Weighted cluster bounds for the spinless t–V model on the Shastry–Sutherland lattice at n = 1/2

Spinless fermions move on an infinite two-dimensional lattice with sites A, B, C and D in each cell. Each cell's bonds, with the far end's cell offset in brackets, are of two types:
  α (sides): A–B, A–C, B–D, C–D, B–A(1,0), D–C(1,0), C–A(0,1), D–B(0,1)
  β (dimers): A–D, B–C(1,−1)
Each site has five bonds.

  H = Σ_bonds [−t T_ij + V q_i q_j],

with T_ij = c†_i c_j + h.c. and q_i = n_i − ½. Here t = 1 and V = 6. There are n = 1/2 fermions per site, or 2 per cell, and e is the ground-state energy per site. How well do clusters of 2 to 14 sites bound e from below?

Bounds are rounded outwards (lower ones down, upper ones up). Unless stated otherwise, gaps and percentages come from the printed numbers.

Single bonds. First write H as a sum of two-site operators h.
  α, 8 per cell: h = −T_12 + 6 q_1 q_2. With N = 0 to 2 fermions the lowest levels are 1.5, −2.5 and 1.5.
  β, 2 per cell: the same h as α.
The minima add, so e ≥ [8 × (−2.5) + 2 × (−2.5)]/4 = −6.2500.

Upper bounds come from trial states. Uncorrelated sites, filled at random, have energy 0. A Hartree–Fock state (densities that differ by up to 0.95 on equivalent sites) gives e ≤ −2.41115. Separate strips holding 9/10 of the bonds, in matrix-product states of bond dimension 20, give e ≤ −2.31529. A gap is the distance from a lower bound to −2.41115, relative to the energy 2.41115 gained over the uncorrelated sites.

Anderson's clusters. Averaging a ground state over the lattice's symmetries keeps its energy and gives equivalent terms equal means. All sites are equivalent. So if a cluster operator h has the same total coefficient, for each type of term, as one cell of H − μ Σ q_i, then 4e = ⟨h⟩, which is at least the lowest level λ of h over all sectors of particle number. Each bound has its own best μ, and a cluster's means refer to a mixture of the lowest states of h with the right density. The table gives the lower bound on e when each total is shared equally, and when the shares are optimized. Sites are named by position, so B10 is site B of cell (1,0).
row | sites | shape | bonds | largest sector | equal weights | optimized | gap | seconds
(a) | A00 B00 D00 | triangle | 2α 1β | 3 | −3.11603 | −3.10079 | 29% | <0.1
(b) | A00 B00 C00 D00 | two triangles | 4α 1β | 6 | −2.86804 | −2.77569 | 15% | <0.1
(c) | A00 B00 D00 A10 C10 | triangle, 4-ring | 5α 1β | 10 | −3.02023 | −2.60671 | 8.1% | <0.1
(d) | A00 B00 C00 D00 B01 | two triangles, one dangling site | 5α 1β | 10 | −2.78172 | −2.66140 | 10% | <0.1
(e) | A00 B00 C00 D00 B01 C10 | three triangles | 6α 2β | 20 | −2.71793 | −2.47379 | 2.6% | 0.2
(f) | A00 B00 C00 D00 A01 B01 C10 | three triangles, 4-ring | 8α 2β | 35 | −2.68112 | −2.46874 | 2.4% | 0.3
(g) | B01 C10 A11 B11 C11 D11 B12 | three triangles, one dangling site | 7α 2β | 35 | −2.76507 | −2.46637 | 2.3% | 0.2
(h) | A01 B01 D01 B02 C10 A11 C11 D11 | four triangles, 4-ring | 8α 4β | 70 | −2.77876 | −2.54604 | 5.6% | 0.1
(i) | B01 C10 A11 B11 C11 D11 B12 C21 | four triangles | 8α 3β | 70 | −2.52574 | −2.44145 | 1.3% | 0.1
(j) | A00 B00 C00 D00 A01 B01 A10 C10 A11 | four triangles, two 4-rings | 12α 2β | 126 | −2.58383 | −2.44991 | 1.6% | 0.5
(k) | A00 B00 C00 D00 A01 B01 D01 C10 A11 | five triangles, 4-ring | 11α 3β | 126 | −2.58337 | −2.44443 | 1.4% | 1
(l) | A00 B00 C00 D00 A01 B01 D01 A10 C10 A11 | five triangles, two 4-rings | 13α 3β | 252 | −2.63707 | −2.43693 | 1.1% | 2
(m) | A01 B01 C01 D01 B02 C10 A11 B11 C11 D11 | six triangles, 4-ring | 12α 4β | 252 | −2.56487 | −2.44986 | 1.6% | 0.7
(n) | D00 A01 B01 C01 D01 B02 C10 A11 B11 C11 D11 A12 | eight triangles, 4-ring | 16α 4β | 924 | −2.56956 | −2.42719 | 0.67% | 1
(o) | A00 B00 C00 D00 A01 B01 D01 A10 C10 D10 A11 B11 C11 D11 | eight triangles, four 4-rings | 20α 5β | 3432 | −2.50580 | −2.42108 | 0.41% | 4
(p) | B01 D01 B02 C10 A11 B11 C11 D11 A12 B12 C12 D12 C21 A22 | nine triangles, two 4-rings | 19α 5β | 3432 | −2.54380 | −2.42074 | 0.40% | 33
With equal weights (c), (g), (h), (j), (k), (l), (m), (n) and (p) each lose to some smaller cluster. Optimized, (e) with 6 sites beats every equal-weight row. At equal size, optimized (g) beats (f), (i) beats (h) and (p) beats (o) despite having fewer bonds.

Number the sites as listed, from 1. Row (a) has bonds α 12 23, β 13. Its optimized weights, at μ = 2, round to
  h = −8(T_12 + T_23)/2 − 2 T_13 + 48(q_1 q_2 + q_2 q_3)/2 + 12 q_1 q_3 − 4(q_1 + q_3)/2 − 4 q_2.
With 0, 1, 2, … fermions the lowest levels are about 19.00, −12.403, −12.403, 11.00. The proved minimum gives e ≥ −12.40313/4 ≥ −3.10079.

Row (c) has bonds α 12 23 24 35 45, β 13. Its optimized weights, at μ = 0.77, round to
  h = −1.02 T_12 − 1.96 T_23 − 3.03 T_24 − 0.71 T_35 − 1.28 T_45 − 2 T_13 + 18.17 q_1 q_2 + 20.71 q_2 q_3 + 4.48 q_2 q_4 + 5.23 q_3 q_5 − 0.59 q_4 q_5 + 12 q_1 q_3 − 1.17 q_1 − 2.1 q_2 − 1.07 q_3 + 0.7 q_4 + 0.56 q_5.
The levels are about 16.54, −8.74, −10.435, −10.430, −7.79, 13.46. The proved minimum gives e ≥ −10.43454/4 ≥ −2.60864. A separate certificate, not shown, has less rounded coefficients, and its own minimum over all particle numbers gives −2.60671.

Row (e) has bonds α 12 13 24 34 45 46, β 14 56. Its optimized weights, at μ = 0.56, round to
  h = −0.76(T_12 + T_13)/2 − 5.62(T_24 + T_34)/2 − 1.62(T_45 + T_46)/2 − 2.09 T_14 + 0.09 T_56 − 0.79(q_1 q_2 + q_1 q_3)/2 + 5.54(q_2 q_4 + q_3 q_4)/2 + 43.25(q_4 q_5 + q_4 q_6)/2 − 4.8 q_1 q_4 + 16.8 q_5 q_6 − 0.37 q_1 − 1.32(q_2 + q_3)/2 − 0.82 q_4 + 0.27(q_5 + q_6)/2.
The levels are about 16.12, −7.85, −9.896, −9.897, −9.898, −8.60, 13.88. The proved minimum gives e ≥ −9.89759/4 ≥ −2.47440. A separate certificate with less rounded coefficients gives −2.47379.

Row (i) has bonds α 13 23 34 35 46 56 67 68, β 12 36 78. In its certificate, at μ = 0.23, h is the sum over rows of the coefficient times the average of the operators.
operators | equal share | mean at equal shares (uncertified) | optimized coefficient, rounded
T_ij on α bonds, total −8:
  T_13, T_23, T_67, T_68 | 1/2 | 0.33 | −1.78
  T_34, T_35, T_46, T_56 | 1/2 | 0.17 | −6.22
T_ij on β bonds, total −2:
  T_12, T_78 | 2/3 | 0.01 | 0.02
  T_36 | 1/3 | 0.02 | −2.02
q_i q_j on α bonds, total 48:
  q_1 q_3, q_2 q_3, q_6 q_7, q_6 q_8 | 1/2 | −0.23 | 46.01
  q_3 q_4, q_3 q_5, q_4 q_6, q_5 q_6 | 1/2 | −0.21 | 1.99
q_i q_j on β bonds, total 12:
  q_1 q_2, q_7 q_8 | 2/3 | 0.22 | 19.28
  q_3 q_6 | 1/3 | 0.18 | −7.28
q_i, total −0.92:
  q_1, q_2, q_7, q_8 | 1/2 | 0.01 | −0.21
  q_3, q_6 | 1/4 | −0.01 | −0.54
  q_4, q_5 | 1/4 | −0.002 | −0.17
The levels are about 15.46, 3.63, −9.764, −9.766, −9.765, −9.766, −9.767, 3.56, 14.54. The proved minimum gives e ≥ −9.76715/4 ≥ −2.44179. A separate certificate with less rounded coefficients gives −2.44145. Equal weights let ⟨T_13⟩ exceed ⟨T_34⟩ by 0.16, and the optimum brings both to about 0.21.

Reweighting (i) gains 0.08429, or 74% of its gap at equal weights. By the unrounded bounds of separate runs, reweighting only T_ij gives 32% of that gain, only q_i q_j gives 9% and only q_i gives 3%. Reweighting all but T_ij gives 17%, all but q_i q_j gives 33% and all but q_i gives 99%.

The gap 0.03030 of (i) splits among the terms of H by the difference of their uncertified means:
term | coefficient per site | mean in the bound | in the best trial state | part of the gap
T_ij on α bonds | −2 | 0.2074 | 0.1543 | 0.106
T_ij on β bonds | −0.5 | 0.0280 | 0.0073 | 0.010
q_i q_j on α bonds | 12 | −0.2190 | −0.2312 | −0.146
q_i q_j on β bonds | 3 | 0.2050 | 0.2250 | 0.060

Result: −2.42074 ≤ e ≤ −2.41115, a gap of 0.40%. The lower bound comes from row (p), by a separate certificate that is not shown.